Critical couplings of the well r e^(−r) + 12r e^(−2r), from Birman–Schwinger traces

In the continuum in three dimensions, H = −∇² − g v(r) (ħ = 1, mass ½), with v(r) = r e^(−r) + 12r e^(−2r). Bound states with ℓ = 0 appear at couplings g₁ < g₂ < …. Bound the first two from the sums Tₙ = Σⱼ gⱼ⁻ⁿ, then repeat for v multiplied by e^(−r) and for v multiplied by r.

Bounds are rounded outwards (lower ones down, upper ones up). Percentages come from the printed numbers.

At zero energy the reduced radial function obeys f″ = −g v f. Starting from f(∞) = 1, it is regular when the Jost function D(g) = f(0) vanishes. In f = Σ(−g)ⁿfₙ, with f₀ = 1, each fₙ₊₁ is v fₙ integrated twice from infinity. With D = Σ(−g)ⁿdₙ:

v f₀ = r e^(−r) + 12r e^(−2r)
f₁ = (2 + r)e^(−r) + (3 + 3r)e^(−2r)
d₁ = 2 + 3 = 5
v f₁ = (2r + r²)e^(−2r) + (27r + 15r²)e^(−3r) + (36r + 36r²)e^(−4r)
f₂ = (7/8 + r + r²/4)e^(−2r) + (28/9 + 47r/9 + 5r²/3)e^(−3r) + (63/32 + 9r/2 + 9r²/4)e^(−4r)
d₂ = 7/8 + 28/9 + 63/32 = 1715/288 ≈ 5.954861
v f₂ = (7r/8 + r² + r³/4)e^(−3r) + (245r/18 + 155r²/9 + 14r³/3)e^(−4r) + (3773r/96 + 403r²/6 + 89r³/4)e^(−5r) + (189r/8 + 54r² + 27r³)e^(−6r)
f₃ = (53/324 + 65r/216 + r²/6 + r³/36)e^(−3r) + (1081/1152 + 433r/192 + 109r²/72 + 7r³/24)e^(−4r) + (216677/150000 + 261733r/60000 + 1408r²/375 + 89r³/100)e^(−5r) + (53/96 + 65r/32 + 9r²/4 + 3r³/4)e^(−6r)
d₃ = 53/324 + 1081/1152 + 216677/150000 + 53/96 ≈ 3.098545
d₄ ≈ 0.8983531, d₅ ≈ 0.1656628

Decimals are shown rounded, and later steps use unrounded values. D is the determinant Π(1 − g/gⱼ) of a positive kernel, so T₁ = d₁, T₂ = d₁T₁ − 2d₂, and so on by Newton's identities:

T₂ = 25 − 1715/144 = 1885/144 ≈ 13.09028
T₃ = 9425/144 − 8575/288 + 100392857/10800000 ≈ 44.97272
T₄ ≈ 224.8636 − 77.95079 + 15.49272 − 3.593412 ≈ 158.8121
T₅ ≈ 563.1517

Positivity means Tₙ^(−1/n) < g₁ < Tₙ₋₁/Tₙ. By Bonferroni's inequalities, the first zero of D cut off at order n is a lower bound for odd n and an upper one for even n. A validated node count gives 0.28176724 < g₁ < 0.28176725, and brackets give each printed bound's relative error, from the middle of that interval.

n | Tₙ^(−1/n) | Tₙ₋₁/Tₙ | zero at order n
1 | 0.200 (29%) | none | 0.200 (29%)
2 | 0.2763 (1.9%) | 0.382 (36%) | 0.329 (17%)
3 | 0.28120 (0.20%) | 0.2911 (3.3%) | 0.2795 (0.80%)
4 | 0.281694 (0.026%) | 0.2832 (0.51%) | 0.28190 (0.047%)
5 | 0.281757 (0.0036%) | 0.28201 (0.086%) | 0.2817627 (0.0016%)

Four traces also define a 2×2 Ritz problem, (T₁ − gT₂)(T₃ − gT₄) = (T₂ − gT₃)², or g² − 3.644323g + 0.9495801 = 0. Its roots G₁ ≈ 0.28246 and G₂ ≈ 3.3619 give g₁ ≤ 0.28246, 2.1 times closer than T₃/T₄, and g₂ ≤ 3.37. Taking G₂⁻⁴ ≈ 0.00783 out of T₄ raises that trace's bound from 0.2816949 to g₁ ≥ 0.2816984, which removes 4.8% of its error. Taking G₁⁻² ≈ 12.534 out of T₂ gives g₂ ≥ 1.34, which is 15% below the node count's g₂ ≈ 1.5851.

For v multiplied by e^(−r):
v f₀ = r e^(−2r) + 12r e^(−3r)
f₁ = (1/4 + r/4)e^(−2r) + (8/9 + 4r/3)e^(−3r)
d₁ = 1/4 + 8/9 = 41/36 ≈ 1.138889
v f₁ = (r/4 + r²/4)e^(−4r) + (35r/9 + 13r²/3)e^(−5r) + (32r/3 + 16r²)e^(−6r)
f₂ = (7/512 + r/32 + r²/64)e^(−4r) + (584/5625 + 331r/1125 + 13r²/75)e^(−5r) + (14/81 + 16r/27 + 4r²/9)e^(−6r)
d₂ = 7/512 + 584/5625 + 14/81 = 7525447/25920000 ≈ 0.2903336
d₃ ≈ 0.03186079, d₄ ≈ 0.001937621
T₂ = 1681/1296 − 7525447/12960000 = 1031617/1440000 ≈ 0.7164007
T₃ ≈ 0.81590079 − 0.33065771 + 0.09558236 ≈ 0.5808254
T₄ ≈ 0.66149564 − 0.20799520 + 0.03628590 − 0.00775048 ≈ 0.4820359
Then g² − 16.66721g + 18.59683 = 0, so 1.20014 ≤ g₁ ≤ 1.2026 and, from T₂, 6.33 ≤ g₂ ≤ 15.47.

For v multiplied by r:
v f₀ = r²e^(−r) + 12r²e^(−2r)
f₁ = (6 + 4r + r²)e^(−r) + (9/2 + 6r + 3r²)e^(−2r)
d₁ = 6 + 9/2 = 21/2 = 10.5
v f₁ = (6r² + 4r³ + r⁴)e^(−2r) + (153r²/2 + 54r³ + 15r⁴)e^(−3r) + (54r² + 72r³ + 36r⁴)e^(−4r)
f₂ = (57/8 + 21r/2 + 27r²/4 + 2r³ + r⁴/4)e^(−2r) + (1091/81 + 790r/27 + 163r²/6 + 94r³/9 + 5r⁴/3)e^(−3r) + (513/128 + 189r/16 + 243r²/16 + 9r³ + 9r⁴/4)e^(−4r)
d₂ = 57/8 + 1091/81 + 513/128 = 255073/10368 ≈ 24.60195
d₃ ≈ 24.53688, d₄ ≈ 13.45629
T₂ = 441/4 − 255073/5184 = 316463/5184 ≈ 61.04610
T₃ = 2215241/3456 − 1785511/6912 + 2861981412041/38880000000 ≈ 456.2743
T₄ ≈ 4790.880 − 1501.853 + 257.6372 − 53.82514 ≈ 3492.839
Then g² − 1.750904g + 0.2112454 = 0, so 0.130079 ≤ g₁ ≤ 0.13036 and, from T₂, 0.674 ≤ g₂ ≤ 1.621.

In these two cases node counts give g₁ ≈ 1.20035 and 0.130103, and g₂ ≈ 7.4239 and 0.78657, so g₂/g₁ goes from 5.63 to 6.18 and 6.05. Bargmann's 1/T₁ now falls short of g₁ by 27% and 27%, and T₂^(−1/2) by 1.6% and 1.6%.